Ising model on the lattice of corner-sharing octahedra, with J₁, J₂′ and J₃

The infinite lattice of corner-sharing octahedra consists of the integer points (x, y, z) with exactly one odd coordinate, with metric R² = x² + y² + z². Each site has a spin σ = ±1, and H = Σ J σᵢσⱼ, counting each pair once, with couplings labelled by symmetry class.

class | R² | example | pairs per site
1 | 2 | (1,0,0) to (0,1,0) | 4
2′ | 4 | (−1,0,0) to (1,0,0), ends share 4 class-1 neighbours | 1
3 | 6 | (2,1,0) to (0,0,1) | 8

Bound the ground-state energy per site, E₀, for (J₁, J₂′, J₃) = (−3, 1, 2), (−4, 2, 1), (1, 1, 1), (4, −2, −1) and (3, 1, −3).

With spatial averages C = ⟨σᵢσⱼ⟩, the energy per site is E = 4J₁C₁ + J₂′C₂′ + 8J₃C₃. An inequality that holds in every state of a small cluster can be averaged over all the cluster's symmetry images. That makes it a linear constraint on these moments in any configuration, periodic or not. Below, a, b, c, … are the values on a cluster's sites, in order, and brackets give the classes of their pairs. Each step adds a constraint that the last optimum violates, and minimizes E again. The steps were picked from a wider search, with the final certificate known.

For (−3, 1, 2), E = −12C₁ + C₂′ + 16C₃. Term by term, E ≥ −29 at the moments (C₁, C₂′, C₃) = (1, −1, −1).
On the triangle a (1,0,0), b (2,1,0), c (0,0,1) [ab, ac in class 1; bc in 3], ⟨(b+c−a)²⟩ = 3 − 4C₁ + 2C₃ ≥ 1, as the sum is odd, so L₁ = 1 − 2C₁ + C₃ ≥ 0. It was −2 at the last optimum; now linear programming gives E ≥ −17 at (0, −1, −1).
On the equilateral triangle a (1,2,0), b (0,0,1), c (2,1,2) [all pairs in class 3], (a+b+c)² ≥ 1 gives L₂ = 1 + 3C₃ ≥ 0. It was −2; now E ≥ −31/3 at (1/3, −1, −1/3).
On (−1,0,0), (1,0,0), (0,1,0) [ac, bc in 1; ab in 2′], (a+b−c)² ≥ 1 gives L₃ = 1 − 2C₁ + C₂′ ≥ 0. It was −2/3; now E ≥ −29/3 at (1/3, −1/3, −1/3).
On a (2,0,−1), b (0,−1,0), c (1,0,0), d (0,1,0), e (2,0,1) [ac, bc, cd, ce in 1; ae, bd in 2′; ab, ad, be, de in 3], ⟨(a+b−c+d+e)²⟩ = 5 − 8C₁ + 4C₂′ + 8C₃ ≥ 1, so L₄ = 1 − 2C₁ + C₂′ + 2C₃ ≥ 0. It was −2/3; now E ≥ −9 at (1/3, 1/3, −1/3).
The certificate is E + 9 = 5L₁ + 3L₂ + L₄, in which no term is negative. From above, a search of periodic cells suggests σ = −1 only where z ≡ 0, 1 mod 4 (6-site cell). Per cell 8 of 24, 2 of 6 and 32 of 48 pairs are antiparallel, which matches the optimum, so E₀ = −9.
Relative to the ordering energy (a uniformly random configuration’s energy minus this one’s), 9, the gap went 222%, 89%, 15%, 7.4%, 0, and dropping one constraint reopens it to 37% (L₁), 67% (L₂) or 7.4% (L₄). For general couplings the multipliers are −2J₁ − J₂′ on L₁, (2J₁ − J₂′ + 8J₃)/3 on L₂ and J₂′ on L₄. Varying J₃ alone, the proof holds for J₃ ≥ 7/8. Below 7/8 the structure is beaten by σ = −1 only where x + y − z ≡ 1, 3 mod 8 (12-site cell), with moments (1/2, 0, 0).

For (−4, 2, 1), E = −16C₁ + 2C₂′ + 8C₃. With L₁ to L₄, E ≥ −8 at (1/2, 0, 0).
The certificate is E + 8 = 6L₁ + L₃ + L₄. Take σ = −1 only where x + y − z ≡ 1, 3 mod 8 (12-site cell). Per cell 12 of 48, 6 of 12 and 48 of 96 pairs are antiparallel, which matches the optimum, so E₀ = −8.
Relative to the ordering energy, 8, dropping one constraint reopens the gap to 75% (L₁), 25% (L₃) or 8.3% (L₄). The simpler choice of σ = −1 only where z ≡ 0, 1 mod 4 (6-site cell) has moments (1/3, 1/3, −1/3), so the certificate's nonzero term is L₃ = 2/3, and it lies 2/3 above the lower bound.

For (1, 1, 1), E = 4C₁ + C₂′ + 8C₃. With L₁ to L₄, E ≥ −23/3 at (−1, −1, −1/3).
On (1,0,0), (0,1,0), (0,0,1) [all pairs in class 1], (a+b+c)² ≥ 1 gives L₅ = 1 + 3C₁ ≥ 0. It was −2; now E ≥ −5 at (−1/3, −1, −1/3).
On the sites of L₃, (a+b+c)² ≥ 1 gives L₆ = 1 + 2C₁ + C₂′ ≥ 0. It was −2/3; now E ≥ −13/3 at (−1/3, −1/3, −1/3).
On a (0,−1,0), b (−1,0,0), c (1,0,0), d (0,1,0), e (0,0,1) [ab, ac, ae, bd, be, cd, ce, de in 1; ad, bc in 2′], ⟨(a+b+c+d+e)²⟩ = 5 + 16C₁ + 4C₂′ ≥ 1, so L₇ = 1 + 4C₁ + C₂′ ≥ 0. It was −2/3; now E ≥ −11/3 at (−1/3, 1/3, −1/3).
The certificate is E + 11/3 = (8/3)L₂ + L₇. Take σ = −1 only at (1,0,0), (0,1,0), (1,0,2), with periods (2,2,0), (2,0,2), (0,2,2) (6-site cell). Per cell 16 of 24, 2 of 6 and 32 of 48 pairs are antiparallel, which matches the optimum, so E₀ = −11/3.
Relative to the ordering energy, 11/3, the gap went 109%, 36%, 18%, 0, and dropping one constraint reopens it to 145% (L₂) or 18% (L₇). For general couplings the multipliers are 8J₃/3 on L₂, (4J₁ − 4J₂′)/3 on L₅ and J₂′ on L₇. Varying J₃ alone, the proof holds for J₃ ≥ 0. Below 0 the structure is beaten by σ = −1 only where 2x + z ≡ 0, 3 mod 4 (6-site cell), with moments (−1/3, 1/3, 1/3).

For (4, −2, −1), E = 16C₁ − 2C₂′ − 8C₃. With L₁ to L₇, E ≥ −46/3 at (−1/3, 1, 1).
On (2,1,0), (1,2,0), (0,0,1) [ab in 1; ac, bc in 3], (a+b−c)² ≥ 1 gives L₈ = 1 + C₁ − 2C₃ ≥ 0. It was −4/3; now E ≥ −10 at (−1/3, 1, 1/3).
The certificate is E + 10 = 4L₅ + 4L₈ + 2(1 − C₂′). Take σ = −1 only where 2x + z ≡ 0 mod 4 (6-site cell). Per cell 16 of 24, 0 of 6 and 16 of 48 pairs are antiparallel, which matches the optimum, so E₀ = −10.
Relative to the ordering energy, 10, the gap went 53%, 0, and dropping one constraint reopens it to 20% (L₅) or 53% (L₈). As C₃ = 1/3 + (1/6)L₅ − (1/2)L₈, any configuration within ε of E₀ has 1/3 − (1/8)ε ≤ C₃ ≤ 1/3 + (1/24)ε.

For (3, 1, −3), E = 12C₁ + C₂′ − 24C₃. With L₁ to L₈, E ≥ −13 at (0, −1, 1/2).
On (−1,0,0), (1,0,0), (0,2,1) [ab in 2′; ac, bc in 3], (a+b−c)² ≥ 1 gives L₉ = 1 + C₂′ − 2C₃ ≥ 0. It was −1; now E ≥ −61/5 at (−1/5, −1/5, 2/5).
On a (0,0,−1), b (2,0,−1), c (1,−2,0), d (0,−1,0), e (2,−1,0), f (1,0,0), g (0,1,0), k (2,1,0), l (1,2,0), m (0,0,1), o (2,0,1), add these lines, whose means follow the arrows:
  6(cd + ce + gl + kl) + 3(ad + af + ag + be + bf + bk + df + dm + ef + eo + fg + fk + fm + fo + gm + ko) → 72C₁
  7(am + bo) + 5(dg + ek) → 24C₂′
  −6(ac + ae + ak + al + bc + bd + bg + bl + cm + co + do + em + go + km + lm + lo) → −96C₃
  2(ab + mo) − 2(de + gk) → 0, in a further class 2, with R² = 4
  2(ao + bm) − 2(dk + eg) → 0, in a further class 4, with R² = 8
Over 2¹¹ states the least sum is −48, so L₁₀ = 2 + 3C₁ + C₂′ − 4C₃ ≥ 0. It was −2/5; now E ≥ −12 at (0, 0, 1/2).
On a cluster of 18 sites, optimized weights (not listed), checked on all 2¹⁸ states, give L₁₁ = 20 + 20C₁ + 15C₂′ − 51C₃ ≥ 0. It was −11/2; now E ≥ −481/41 at (−11/41, 11/41, 15/41).
The certificate is E + 481/41 = (419/41)L₈ + (11/41)L₁₀ + (2/41)L₁₁. Take σ = −1 only where 2x + z ≡ 0, 3 mod 4 (6-site cell). Per cell 16 of 24, 2 of 6 and 16 of 48 pairs are antiparallel, and the moments are (−1/3, 1/3, 1/3), so −481/41 ≤ E₀ ≤ −35/3. The gap, (2/41)·(4/3) = 8/123, comes from L₁₁ = 4/3. The search did not close it.
Relative to the ordering energy, 35/3, the gap went 11%, 4.6%, 2.9%, 0.56%, and dropping one constraint widens it to 37% (L₈), 0.70% (L₁₀) or 2.9% (L₁₁). The simpler choice of σ = +1 everywhere has moments (1, 1, 1), so the certificate's nonzero terms are L₁₀ = 2 and L₁₁ = 4, and it lies (11/41)·2 + (2/41)·4 = 30/41 above the lower bound.

The searches whose results were kept took 3 s.